The equation of state of the mass-imbalanced Hubbard model on the chain

Spin-½ electrons move on an infinite one-dimensional lattice. The bonds are j–(j+1). Each site has two bonds.

  H = Σ_bonds [−t↑ T↑_ij − t↓ T↓_ij] + Σ_sites U d_i,

with T↑_ij = c†_i↑ c_j↑ + h.c., T↓_ij = c†_i↓ c_j↓ + h.c., n_i = n_i↑ + n_i↓ and d_i = n_i↑ n_i↓. Here t↑ = 1, t↓ = 0.6 and U = 4. Let e(n) be the ground-state energy per site at n electrons per site. What do bounds on it prove about the chemical potential, the charge gap at n = 1 and phase separation?

Bounds are rounded outwards (lower ones down, upper ones up), and the lines' intercepts down; a tiny safety margin can shift even round values. Percentages come from the printed numbers.

Lower bounds come from Anderson's argument. In a symmetry-averaged state equivalent terms have equal means, so one cell of H − μ Σ n_i has the same mean as any cluster operator h with the same total coefficient for each type of term. That mean is at least the lowest level of h over all particle numbers. The coefficients are optimized on the sites 0 1 2 3, and then on 0 1 2 3 4 5 6, there with T_ij and S_i·S_j allowed on further pairs (T_ij = Σ_σ (c†_iσ c_jσ + h.c.) and S_i the spin at i), in 3 s a point. Upper bounds are from matrix-product states of bond dimension up to 56. The gap between the two is given relative to the energy that the upper bound gains over uncorrelated sites, filled at random so as to minimize just the on-site terms.

At n = 1, with sites numbered from 1 as listed, the coefficients on four sites, at μ = 2.31, round to
  h = −0.3(T↓_12 + T↓_34)/2 − 0.3 T↓_23 − 0.5(T↑_12 + T↑_34)/2 − 0.5 T↑_23 + 0.3(d_1 + d_4)/2 + 3.7(d_2 + d_3)/2 − 0.3(n_1 + n_4)/2 − 2.01(n_2 + n_3)/2.
With 0, 1, 2, … electrons the lowest levels are about 0.00, −1.55, −2.40, −2.62, −2.770, −2.767, −2.70, −2.01, −0.62. The proved minimum gives e ≥ −2.7702 + 2.31 = −0.4602.

The table's other lower bounds, including all those on 7 sites, come from separate certificates that are not shown. Unless stated otherwise, what follows uses the better lower bound in each row. Each certificate holds at every density, as a line of slope μ below e(n).
n | lower bound, 4 sites | lower bound, 7 sites | upper bound | uncorrelated sites | gap | the better bound's line
1/5 | −0.4001 | −0.3826 | −0.3741 | 0 | 2.3% | −0.0546 − 1.64n
1/4 | −0.5001 | −0.4620 | −0.4501 | 0 | 2.6% | −0.0793 − 1.531n
1/3 | −0.5899 | −0.5659 | −0.5513 | 0 | 2.6% | −0.2386 − 0.982n
1/2 | −0.7072 | −0.6616 | −0.6366 | 0 | 3.9% | −0.5356 − 0.252n
2/3 | −0.7104 | −0.6701 | −0.6283 | 0 | 6.7% | −0.7721 + 0.153n
3/4 | −0.6990 | −0.6422 | −0.6064 | 0 | 5.9% | −1.0502 + 0.544n
4/5 | −0.6615 | −0.6125 | −0.5805 | 0 | 5.5% | −1.1293 + 0.646n
1 | −0.4602 | −0.4019 | −0.3906 | 0 | 2.9% | −2.4009 + 1.999n
5/4 | 0.3010 | 0.3578 | 0.3936 | 1.0000 | 5.9% | −3.9622 + 3.456n
Exactly, e(0) = 0 and e(2) = 4.

Since e is convex, its slopes on either side of n lie between those of any chords to a lower and a higher density. The best chords give:
  n = 1/5: μ ≥ (−0.3826 − 0)/0.2 ≥ −1.92 and μ ≤ (−0.4501 + 0.3826)/0.05 ≤ −1.35
  n = 1/4: μ ≥ (−0.4620 + 0.3741)/0.05 ≥ −1.76 and μ ≤ (−0.5513 + 0.4620)/(1/12) ≤ −1.07
  n = 1/3: μ ≥ (−0.5659 + 0.4501)/(1/12) ≥ −1.39 and μ ≤ (−0.6366 + 0.5659)/(1/6) ≤ −0.42
  n = 1/2: μ ≥ (−0.6616 + 0.5513)/(1/6) ≥ −0.67 and μ ≤ (−0.6283 + 0.6616)/(1/6) ≤ 0.20
  n = 2/3: μ ≥ (−0.6701 + 0.6366)/(1/6) ≥ −0.21 and μ ≤ (−0.5805 + 0.6701)/(2/15) ≤ 0.68
  n = 3/4: μ ≥ (−0.6422 + 0.6366)/0.25 ≥ −0.03 and μ ≤ (−0.3906 + 0.6422)/0.25 ≤ 1.01
  n = 4/5: μ ≥ (−0.6125 + 0.6283)/(2/15) ≥ 0.11 and μ ≤ (−0.3906 + 0.6125)/0.2 ≤ 1.11
  n = 1: μ ≥ (−0.4019 + 0.5805)/0.2 ≥ 0.89 and μ ≤ (0.3936 + 0.4019)/0.25 ≤ 3.19
  n = 5/4: μ ≥ (0.3578 + 0.3906)/0.25 ≥ 2.99 and μ ≤ (4 − 0.3578)/0.75 ≤ 4.86
The charge gap at n = 1, the jump of the slope, is at most 3.19 − 0.89 = 2.3. Chords cannot show that it is positive.

If two densities coexist, e is linear between them. That rules out these pairs, and any that enclose them:
  0 and 1/4: mixed with weights 1/5 and 4/5, they have energy at least −0.3696, but e(1/5) ≤ −0.3741;
  1/4 and 1/2: mixed with weights 2/3 and 1/3, they have energy at least −0.5286, but e(1/3) ≤ −0.5513;
  1/3 and 2/3: mixed with weights 1/2 and 1/2, they have energy at least −0.6180, but e(1/2) ≤ −0.6366;
  2/3 and 1: mixed with weights 3/5 and 2/5, they have energy at least −0.5629, but e(4/5) ≤ −0.5805;
  4/5 and 5/4: mixed with weights 5/9 and 4/9, they have energy at least −0.1813, but e(1) ≤ −0.3906;
  1 and 2: mixed with weights 3/4 and 1/4, they have energy at least 0.6985, but e(5/4) ≤ 0.3936.

At a given μ the density minimizes e − μn. A line a + sn and a trial value Φ of e − μn then require a + (s − μ)n ≤ Φ.
  At μ = −0.5 the state with n = 1/2 reaches −0.3866, so n ≥ (−0.3866 + 0.2386)/(−0.982 + 0.5) ≥ 0.30 and n ≤ (−0.3866 + 0.7721)/(0.153 + 0.5) ≤ 0.60.
  At μ = 0.5 the state with n = 3/4 reaches −0.9814, so n ≥ (−0.9814 + 0.7721)/(0.153 − 0.5) ≥ 0.60 and n ≤ (−0.9814 + 2.4009)/(1.999 − 0.5) ≤ 0.95.
  At μ = 1.5 the state with n = 1 reaches −1.8906, so n ≥ (−1.8906 + 1.1293)/(0.646 − 1.5) ≥ 0.89 and n ≤ (−1.8906 + 2.4009)/(1.999 − 1.5) ≤ 1.03.
  At μ = 2.5 the state with n = 1 reaches −2.8906, so n ≥ (−2.8906 + 2.4009)/(1.999 − 2.5) ≥ 0.97 and n ≤ (−2.8906 + 3.9622)/(3.456 − 2.5) ≤ 1.13.